The π population of C3 in NHCHCHCHCHNH from density matrices under an energy cap

C₄H₆N₂ is the planar all-trans zigzag NH–CH–CH–CH–CH–NH, numbered 1 to 6 in that order. Its chain bonds lie in the yz plane at ±30° to +y, with the even atoms towards +z, and all its angles are 120°, with the zigzag continued by the H on N1 and the H on N6. Its bonds, and their symmetric copies, are N1–C2 = 1.28, C2–C3 = 1.46, C3–C4 = 1.36, N–H = 1.01 and C–H = 1.09 Å. Ĥ is the Coulomb Hamiltonian of 6 π electrons (38 more are frozen) in 6 orbitals: π₁² π₂² π₃² of Hartree–Fock (RHF) in cc-pVDZ, and the 3 virtual π combinations closest to the STO-3G space. Its rounded integrals define a finite-basis problem, not the continuum one. Energies are in mEh, with totals counted from E(RHF) = −263.825 Eh. The Fock levels are π₁ −500 (19% each on C3 and C4), π₂ −455 (26% each on N1 and N6), π₃ −342 (28% each on C3 and C4), π₄ 148 (21% each on C3 and C4), π₅ 289 (29% each on C2 and C5) and π₆ 392 (27% each on C3 and C4). Percentages are uncertified weights of orbitals on atoms and, below, of vectors in excitations i → a of the RHF determinant (only the largest are listed).

ψ is the lowest of 92 ¹Ag states (in C₂h), and A is the π population of C3, the number of electrons in its atomic orbital, averaged over its C₂h images. Operators are projected on these states. Atomic orbitals are the valence STO-3G functions, projected on the active orbitals and Löwdin-orthogonalized. Enclose ⟨A⟩ in ψ by semidefinite programs over the 201 elements of the one- and two-electron density matrices, given the electron number N, the spin S and an upper bound U on the energy. Bounds are rounded outwards. Widths are taken from the printed bounds; other table entries, intermediate steps and diagnostics use unrounded values.

The one-electron matrix of A has the rounded eigenvalues 0 (×4), 0.5 (×2). Filling the unrounded ones from either end with 3 pairs gives A₋ = 0 ≤ A ≤ A₊ = 2. Shell by shell, RHF gives 2×0.1901 (π₁) + 2×0.0156 (π₂) + 2×0.2793 (π₃) ≈ 0.970. Every state has ⟨O†O⟩ ≥ 0 for O ~ aa (D), a†a† (Q) and a†a (G), and ⟨O†O + OO†⟩ ≥ 0 for aaa (T1) and a†aa (T2). For O ~ a†a that keep its spin and spatial symmetry, the eigenstate ψ also obeys 6 Brillouin equations ⟨[Ĥ, O]⟩ = 0 (B) and, being the lowest, stability, ⟨[O†, [Ĥ, O]]⟩ ≥ 0 (St). So ⟨A⟩ lies between the extremes of A over all density matrices that pass these tests and have ⟨Ĥ⟩ ≤ U; no gap is needed. With U = −84.85, from full CI, verified dual solutions give these intervals, whose widths are in units of 0.00649, the distance from RHF's 0.97007 to the uncertified true 0.97656:
conditions | largest block | seconds | energy ≥ | ⟨A⟩ | width
D and occupations ≤ 2 | 12 | 0.10 | −1336 | [A₋, 1.89] | 290
DQ | 12 | 0.12 | −451 | [0.69, 1.26] | 88
DQG | 18 | 0.26 | −88.0 | [0.942, 1.005] | 9.7
DQG + B | 18 | 0.26 | −88.0 | [0.965, 0.984] | 2.9
DQG + T1 + T2 | 108 | 4.4 | −84.885 | [0.9734, 0.9796] | 0.96
DQG + T1 + T2 + B | 108 | 4.2 | −84.885 | [0.97604, 0.97704] | 0.15

B removes 70% of the DQG width. It cannot raise the energy bound, since the relaxed set is closed under orbital rotations. T1 and T2 take the distance from that bound to U from 3.15 to 0.035, for which a square-root law predicts a width of 0.063×√(0.035/3.15) ≈ 0.0066; it is 0.0062. Keeping occupations between 0 and 2, DQG + B gives [0.943, 0.993] without D, [0.954, 0.989] without Q and [0.73, 1.22] without G.

On states of this N and S, with the squares O†O sorted by O's spin, the DQG certificates read, with rounded multipliers, A − 0.942 ⪰ 0.00538(U − Ĥ) + squares, whose mean in ψ includes 40% from singlet G, 26% from singlet D and 20% from triplet G; and 1.005 − A ⪰ 0.00484(U − Ĥ) + squares, whose mean in ψ includes 43% from singlet G, 24% from singlet D and 17% from triplet G. DQG's extreme one-electron density matrices (uncertified) differ most in:
element | of A | at the minimum | in ψ | at the maximum
π₃–π₅ | 0.092 | −0.061 | 0.032 | 0.066
π₁–π₅ | 0.076 | −0.065 | −0.008 | 0.032
π₂–π₆ | 0.065 | −0.039 | −0.012 | 0.037
π₂–π₄ | 0.057 | 0.007 | 0.013 | 0.074
The minimum has |⟨[Ĥ, O]⟩| = 74 for the rotation of π₃ into π₅, and a violated doublet T2 condition, led by a†(π₃) a(π₅) a(π₁). The maximum has |⟨[Ĥ, O]⟩| = 62 for the rotation of π₂ into π₆, and a violated doublet T2 condition, led by a†(π₆) a(π₅) a(π₄).

Looser caps give these intervals, beside the extremes over genuine states under the same cap:
cap U | all ¹Ag states (uncertified) | DQG | DQG + B | DQG + B + St
none | – | [A₋, A₊] | [0.05, 1.97] | [0.42, 1.52]
0 (RHF) | [0.78, 1.15] | [0.76, 1.16] | [0.87, 1.07] | [0.87, 1.07]
−79.3 (CISD) | [0.935, 1.015] | [0.91, 1.03] | [0.957, 0.991] | [0.957, 0.991]
−84.85 (full CI) | [0.9752, 0.9779] | [0.942, 1.005] | [0.965, 0.984] | [0.965, 0.984]

Under the RHF and CISD caps, DQG + B gives a narrower interval than perfect knowledge of which density matrices belong to states would. With no cap, B and St leave 55% of DQG's interval, and B alone 96%. The RHF value, 0.970074, is first excluded by DQG + T1 + T2, and DQG + T1 + T2 + B proves that correlation in this space raises ⟨A⟩ by 0.00596 to 0.00697.